13 electrons in a three-dimensional parabolic dot

N = 13 electrons have H = Σ½(pᵢ² + rᵢ²) + ΣV(rᵢⱼ) on ℝ³, in oscillator units, with V = 10/r for each of 78 pair distances r. This is Hooke's atom with ω = 1/100 in atomic units. E is the ground-state energy.

Bounds are rounded outwards (lower ones down, upper ones up); a tiny safety margin can shift even round values. Gaps come from the printed numbers.

Filling shells gives 2 × 1.5 + 6 × 2.5 + 5 × 3.5 = 35.5 for V = 0, of which 34 is internal. Keeping fractions x of the internal kinetic energy and y of the trap leaves 34√(xy).

Tangent: convexity in r² gives 1/r ≥ 3/(2 × 5.15) − r²/(2 × 5.15³). Over 78 pairs that uses 13 × 10/5.15³ = 0.95175 of the trap, so E ≥ 1.5 + 34√0.04825 + 1170/5.15, at least 236.15.

Pairs: give them 0.9 of the kinetic energy and 0.99 of the trap, as 1.8p²/13 + 0.99r²/26 + 10/r each. Its levels are certified to be at least 3.0779 if even and 3.0888 if odd, and the Young diagram [2⁶,1] allows the most even pairs, (78 − 30)/2 = 24. So E ≥ 1.5 + 34√(0.1 × 0.01) + 24 × 3.0779 + 54 × 3.0888 ≥ 243.23. Giving them everything, as Hall and Post do, yields 243.59, which is better.

Onsager: centre a countercharge 13 on the centre of mass, ρ = 0, filling a ball of radius 5.15. Its potential is at least 19.5(1 − ρ²/79.5675)/5.15, and its self-energy is 101.4/5.15. Spreading each electron in a ball of radius 5.15/∛13 costs at most 0.9∛13/5.15. As field energy is positive, ΣV + 0.95175 × ½Σρᵢ² ≥ 10 × (29.534 − 5.342) up to rounding, so E ≥ 1.5 + 34√0.04825 + 241.920, at least 250.88.

From above, average the C(12, 5) determinants of least quanta at internal frequency Ω. By relative quanta q, with 1/r in units of √(Ω/2π):
q | pairs | ⟨1/r⟩ | product
0 | 269/22 | 2 | 24.455
1 | 3699/88 | 4/3 | 56.045
2 | 889/88 | 7/6 | 11.786
3 | 1125/88 | 1 | 12.784
4 | 75/88 | 11/12 | 0.781
The sum is 105.851, so the energy is 1.5 + 17(Ω + 1/Ω) + 422.284√Ω, and Ω = 0.18 gives E ≤ 278.17.

Relative to the shift 278.17 − 35.5, the gaps are 17% for the tangent, 14% for pairs and 11% for Onsager, so 250.88 ≤ E ≤ 278.17.

For other N:
N | free | tangent point | tangent bound | radius | Onsager | Ω | upper
6 | 13 | 4.05 | 60.63 | 4.05 | 60.84 | 0.24 | 71.01
12 | 32 | 5 | 205.59 | 5 | 217.34 | 0.19 | 242.12
14 | 39 | 5.25 | 268.26 | 5.25 | 286.41 | 0.18 | 316.17
26 | 87 | 6.45 | 772.38 | 6.45 | 852.34 | 0.14 | 914.19